Weighted cluster bounds for the extended Hubbard model of poly(1,3-cyclobutadienylene p-phenylene)

An infinite chain of C10H6 units is modelled by one π orbital on each of the sites A, B, C, D, E, F, G, L, M, O (carbon). Each cell's bonds, with the far end's cell offset in brackets, are of four types:
  α: A–B, A–D, B–C, C–D, with t = 2.4
  β: E–F, E–O, G–L, L–M, with t = 2.4
  γ: F–G, M–O, with t = 2.4
  δ: C–E, L–A(1), with t = 2.2
Coordination numbers are 3 for A, C, E and L, and 2 for B, D, F, G, M and O.

  H = Σ_bonds [−t T_ij + V q_i q_j] + Σ_sites (U/2) q_i²,

with T_ij = Σ_σ (c†_iσ c_jσ + h.c.) and q_i = n_i − 1. Here V = 1.5 and U = 6. Energies are in eV. There is n = 1 electron per site, and e is the ground-state energy per site. How well do clusters of 2 to 8 sites bound e from below?

Bounds are rounded outwards (lower ones down, upper ones up), and levels are rounded down unless marked “about”. Unless stated otherwise, gaps and percentages come from the printed numbers.

Single bonds. Sharing each site's terms equally among its bonds writes H as a sum of two-site operators h.
  α, 4 per cell (1 = A, 2 = B): h = −2.4 T_12 + 1.5 q_1 q_2 + q_1² + 1.5 q_2². With N = 0 to 4 electrons the lowest levels are 4, 1.25 − 0.05√2329 ≥ −1.1630, 0.5 − 0.1√2329 ≥ −4.3260, 1.25 − 0.05√2329 ≥ −1.1630 and 4.
  β, 4 per cell (1 = E, 2 = F): the same h as α.
  γ, 2 per cell (1 = F, 2 = G): h = −2.4 T_12 + 1.5 q_1 q_2 + 1.5(q_1² + q_2²). The levels are 4.5, −0.9, 0.75 − 0.15√1049 ≥ −4.1083, −0.9 and 4.5.
  δ, 2 per cell (1 = C, 2 = E): h = −2.2 T_12 + 1.5 q_1 q_2 + (q_1² + q_2²). The levels are 3.5, −1.2, −4.1571, −1.2 and 3.5.
The minima add, so e ≥ [4 × (−4.326) + 4 × (−4.326) + 2 × (−4.1083) + 2 × (−4.1571)]/10 ≥ −5.1139.

Upper bounds come from trial states. Uncorrelated sites, filled at random so as to minimize just the on-site terms, have energy 0. A Hartree–Fock state (local spins up to 0.33, hardly any net spin) gives e ≤ −2.0108. Matrix-product states of bond dimension 16, 40 and 100 give e ≤ −2.1154, −2.1508 and −2.1566. A gap is the distance from a lower bound to −2.1566, relative to the energy 2.1566 gained over the uncorrelated sites.

Anderson's clusters. Averaging a ground state over the lattice's symmetries keeps its energy and gives equivalent terms equal means. The equivalent sites are A ~ C, B ~ D, E ~ L and F ~ G ~ M ~ O. So if a cluster operator h has the same total coefficient, for each type of term, as one cell of H, then 10e = ⟨h⟩, which is at least the lowest level λ of h over all sectors of particle number and Sᶻ. Particle–hole symmetry makes a chemical potential unnecessary. A cluster's means refer to the lowest state of h, or to a mixture if there are several. Several clusters (I, II, …) may share h, and then their λ add. In equal sharing, each of them counts once for every symmetric copy that it has per cell. The table gives the lower bound on e when each total is shared equally, and when the shares are optimized. Sites are named by position, so B1 is site B of cell 1.
row | sites | shape | bonds | largest sector | equal weights | optimized | gap | seconds
(a) | E0 F0 G0; B0 C0 E0; A0 B0 D0 | path; path; path | 1β 1γ; 1α 1δ; 2α | 9 | −3.5293 | −3.3031 | 53% | 0.3
(b) | E0 F0 G0; B0 C0 E0; A0 B0 C0 | path; path; path | 1β 1γ; 1α 1δ; 2α | 9 | −3.5437 | −3.2537 | 51% | 0.3
(c) | C0 E0 F0 G0; A0 B0 C0 D0; E0 F0 G0 O0 | path; 4-ring; path | 1β 1γ 1δ; 4α; 2β 1γ | 36 | −2.9345 | −2.7319 | 27% | 0.6
(d) | C0 E0 F0 G0; A0 B0 C0 D0; B0 C0 D0 E0 | path; 4-ring; star | 1β 1γ 1δ; 4α; 2α 1δ | 36 | −2.9977 | −2.7315 | 27% | 0.6
(e) | B0 C0 E0 F0 G0; A0 B0 C0 D0 E0; E0 F0 G0 M0 O0 | path; 4-ring, one dangling site; path | 1α 1β 1γ 1δ; 4α 1δ; 2β 2γ | 100 | −3.0122 | −2.5772 | 20% | 2
(f) | B0 C0 E0 F0 G0; A0 B0 C0 D0 E0; C0 E0 F0 G0 O0 | path; 4-ring, one dangling site; tree | 1α 1β 1γ 1δ; 4α 1δ; 2β 1γ 1δ | 100 | −2.9830 | −2.4461 | 13% | 3
(g) | B0 C0 E0 F0 G0 O0; A0 B0 C0 D0 E0 F0 | tree; 4-ring, two dangling sites | 1α 2β 1γ 1δ; 4α 1β 1δ | 400 | −2.8809 | −2.4357 | 13% | 2
(h) | B0 C0 E0 F0 G0 O0; L0 A1 B1 C1 D1 E1 | tree; 4-ring, two dangling sites | 1α 2β 1γ 1δ; 4α 2δ | 400 | −3.0906 | −2.4047 | 12% | 2
(i) | A0 B0 C0 D0 E0 F0 G0; C0 E0 F0 G0 L0 M0 O0 | 4-ring, three dangling sites; 6-ring, one dangling site | 4α 1β 1γ 1δ; 4β 2γ 1δ | 1225 | −2.4823 | −2.3138 | 7.3% | 4
(j) | A0 B0 C0 D0 E0 F0 G0 O0 | 4-ring, four dangling sites | 4α 2β 1γ 1δ | 4900 | −2.5041 | −2.3352 | 8.3% | 12
With equal weights (e), (f), (h) and (j) each lose to some smaller cluster. Optimized, (f) with 5 sites beats every equal-weight row.

Number the sites as listed, from 1. Row (a) has bonds β 12, γ 23 in I, α 12, δ 23 in II and α 12 13 in III. Its optimized weights round to
  h on I = −9.6 T_12 − 4.8 T_23 + 6.61 q_1² + 12.14 q_2² − 0.14 q_3² + 6 q_1 q_2 + 3 q_2 q_3.
  h on II = −4.7 T_12 − 4.4 T_23 + 5.73 q_2² + 4.25 q_1² − 0.61 q_3² + 6.55 q_1 q_2 + 3 q_2 q_3.
  h on III = −4.9(T_12 + T_13)/2 + 0.27 q_1² + 1.75(q_2² + q_3²)/2 − 0.55(q_1 q_2 + q_1 q_3)/2.
With 0, 1, 2, … electrons the lowest levels are about 27.61, −0.42, −15.811, −15.808, −15.811, −0.42, 27.61 on I; 18.92, −0.18, −11.160, −11.162, −11.160, −0.18, 18.92 on II; 1.47, −2.18, −5.64, −6.060, −5.64, −2.18, 1.47 on III. The proved minima give e ≥ [−15.8110 − 11.1617 − 6.0601]/10 ≥ −3.3033. A separate certificate, not shown, has less rounded coefficients, and its own minima over all particle numbers give −3.3031.

Row (b) has bonds β 12, γ 23 in I, α 12, δ 23 in II and α 12 23 in III. Its optimized weights round to
  h on I = −9.6 T_12 − 4.8 T_23 + 5.14 q_1² + 12.05 q_2² − 0.05 q_3² + 6 q_1 q_2 + 3 q_2 q_3.
  h on II = −4.27 T_12 − 4.4 T_23 + 5.47 q_2² − 0.08 q_1² + 0.86 q_3² + 1.89 q_1 q_2 + 3 q_2 q_3.
  h on III = −5.33(T_12 + T_23)/2 + 0.53(q_1² + q_3²)/2 + 6.08 q_2² + 4.11(q_1 q_2 + q_2 q_3)/2.
The levels are about 26.14, −1.45, −16.352, −16.354, −16.352, −1.45, 26.14 on I; 11.14, −2.68, −10.568, −10.570, −10.568, −2.68, 11.14 on II; 10.72, −0.98, −5.613, −5.613, −5.613, −0.98, 10.72 on III. The proved minima give e ≥ [−16.3543 − 10.5702 − 5.6135]/10 = −3.2538. A separate certificate with less rounded coefficients gives −3.2537.

Row (d) has bonds β 23, γ 34, δ 12 in I, α 12 14 23 34 in II and α 12 23, δ 24 in III. In its certificate, h is the sum over rows of the coefficient times the average of the operators.
operators | equal share | mean at equal shares (uncertified) | optimized coefficient, rounded
T_ij on α bonds, total −9.6:
  II: T_12, T_14, T_23, T_34 | 1/2 | 0.97 | −8.64
  III: T_12, T_23 | 1/2 | 1.30 | −0.96
T_ij on δ bonds, total −4.4:
  I: T_12 | 2/3 | 0.83 | −3.73
  III: T_24 | 1/3 | 0.65 | −0.67
q_i² on A and C, total 6:
  I: q_1² | 1/2 | 0.13 | 3.79
  II: q_1², q_3² | 1/4 | 0.28 | 0.17
  III: q_2² | 1/4 | 0.45 | 2.04
q_i² on B and D, total 6:
  II: q_2², q_4² | 1/3 | 0.28 | 5.63
  III: q_1², q_3² | 2/3 | 0.26 | 0.37
q_i² on E and L, total 6:
  I: q_2² | 2/3 | 0.45 | 6.08
  III: q_4² | 1/3 | 0.08 | −0.08
q_i² on F, G, M and O, total 12:
  I: q_3² | 1/2 | 0.45 | 12.84
  I: q_4² | 1/2 | 0.15 | −0.84
q_i q_j on α bonds, total 6:
  II: q_1 q_2, q_1 q_4, q_2 q_3, q_3 q_4 | 1/2 | −0.12 | 4.43
  III: q_1 q_2, q_2 q_3 | 1/2 | −0.20 | 1.57
q_i q_j on δ bonds, total 3:
  I: q_1 q_2 | 2/3 | −0.08 | 2.75
  III: q_2 q_4 | 1/3 | −0.05 | 0.25
The terms that leave no choice add −9.6 T_23 − 4.8 T_34 + 6 q_2 q_3 + 3 q_3 q_4 on I.
The levels are about 33.62, 4.29, −13.33, −17.68, −18.765, −17.68, −13.33, 4.29, 33.62 on I; 10.23, 2.03, −4.92, −7.302, −7.301, −7.302, −4.92, 2.03, 10.23 on II; 4.15, 0.03, −1.251, −1.249, −1.248, −1.249, −1.251, 0.03, 4.15 on III. The proved minima give e ≥ [−18.7651 − 7.3022 − 1.2510]/10 ≥ −2.7319. A separate certificate with less rounded coefficients gives −2.7315. Equal weights let ⟨q_2²⟩ in I exceed ⟨q_4²⟩ in III by 0.37, and the optimum brings both to about 0.41.

Reweighting (d) gains 0.2662, or 32% of its gap at equal weights. By the unrounded bounds of separate runs, reweighting only q_i² gives 79% of that gain, only T_ij gives 25% and only q_i q_j gives 2%. Reweighting all but q_i² gives 25%, all but T_ij gives 84% and all but q_i q_j gives 99%.

The gap 0.5749 of (d) splits among the terms of H by the difference of their uncertified means:
term | coefficient per site | mean in the bound | in the best trial state | part of the gap
T_ij on α bonds | −0.96 | 0.9743 | 0.9017 | 0.0697
T_ij on β bonds | −0.96 | 1.4616 | 1.1313 | 0.3171
T_ij on γ bonds | −0.48 | 1.2645 | 1.3307 | −0.0318
T_ij on δ bonds | −0.44 | 1.2295 | 0.7761 | 0.1995
q_i² on A and C | 0.6 | 0.3276 | 0.3088 | −0.0113
q_i² on B and D | 0.6 | 0.2826 | 0.2334 | −0.0295
q_i² on E and L | 0.6 | 0.4066 | 0.3939 | −0.0076
q_i² on F, G, M and O | 1.2 | 0.3850 | 0.3674 | −0.0211
q_i q_j on α bonds | 0.6 | −0.1195 | −0.0954 | 0.0145
q_i q_j on β bonds | 0.6 | −0.2323 | −0.1485 | 0.0503
q_i q_j on γ bonds | 0.3 | −0.1855 | −0.1866 | −0.0003
q_i q_j on δ bonds | 0.3 | −0.1676 | −0.0834 | 0.0253
These approximate parts add up to 0.5748.

Result: −2.3138 ≤ e ≤ −2.1566 eV, a gap of 7.3%. The lower bound comes from row (i), by a separate certificate that is not shown. The best mean-field energy found, −2.0108, is too high by 0.1458 to 0.3030.